Six spin-polarized electrons in a two-dimensional parabolic dot

N = 6 spin-polarized electrons have H = Σ½(pᵢ² + rᵢ²) + ΣV(rᵢⱼ) on ℝ², in oscillator units, with V = 2/r for each of 15 pair distances r. The ratio of the oscillator length to the effective Bohr radius is thus 2. E is the ground-state energy.

Bounds are rounded outwards (lower ones down, upper ones up), and the constants in the Onsager bound in the safe direction. Gaps come from the printed numbers.

Filling shells gives 1 × 1 + 2 × 2 + 3 × 3 = 14 for V = 0, of which 13 is internal. Keeping fractions x of the internal kinetic energy and y of the trap leaves 13√(xy).

Tangent: convexity in r² gives 1/r ≥ 3/(2 × 2.8) − r²/(2 × 2.8³). Over 15 pairs that uses 6 × 2/2.8³ = 0.54665 of the trap, so E ≥ 1 + 13√0.45335 + 45/2.8, at least 25.82.

Pairs: give them 0.2 of the kinetic energy and 0.66 of the trap, as 0.4p²/6 + 0.66r²/12 + 2/r each. Its levels are certified to be at least 1.2552 in odd states. So E ≥ 1 + 13√(0.8 × 0.34) + 15 × 1.2552 ≥ 26.60. Giving them everything, as Hall and Post do, yields 25.95.

Onsager: centre a countercharge 6 on the centre of mass, ρ = 0, with surface density ∝ √(3.9² − ρ²). In the plane its potential is at least 4.5π(1 − ρ²/30.42)/3.9, and its self-energy is 10.8π/3.9. Spreading each electron on a sphere of radius 3.9/√18 costs at most √18/3.9. As field energy is positive, ΣV + 0.476649 × ½Σρᵢ² ≥ 2 × (13.0496 − 6.5272) up to rounding, so E ≥ 1 + 13√0.523351 + 13.0448, at least 23.44.

From above, take the closed-shell determinant at internal frequency Ω. By relative quanta q, with 1/r in units of √(πΩ/2):
q | pairs | ⟨1/r⟩ | product
1 | 21/2 | 1/2 | 5.250
3 | 9/2 | 3/8 | 1.688
The sum is 6.938, so the energy is 1 + 6.5(Ω + 1/Ω) + 17.391√Ω, and Ω = 0.61 gives E ≤ 29.21.

Relative to the shift 29.21 − 14, the gaps are 22% for the tangent, 17% for pairs and 38% for Onsager, so 26.60 ≤ E ≤ 29.21.

For other N:
N | free | tangent point | tangent bound | radius | Onsager | Ω | upper
3 | 5 | 2.35 | 7.76 | 3.65 | 6.40 | 0.68 | 8.41
5 | 11 | 2.7 | 19.12 | 3.8 | 16.96 | 0.64 | 21.42
7 | 18 | 2.9 | 33.81 | 4 | 31.43 | 0.6 | 38.65
12 | 40 | 3.4 | 83.57 | 4.5 | 83.50 | 0.54 | 98.47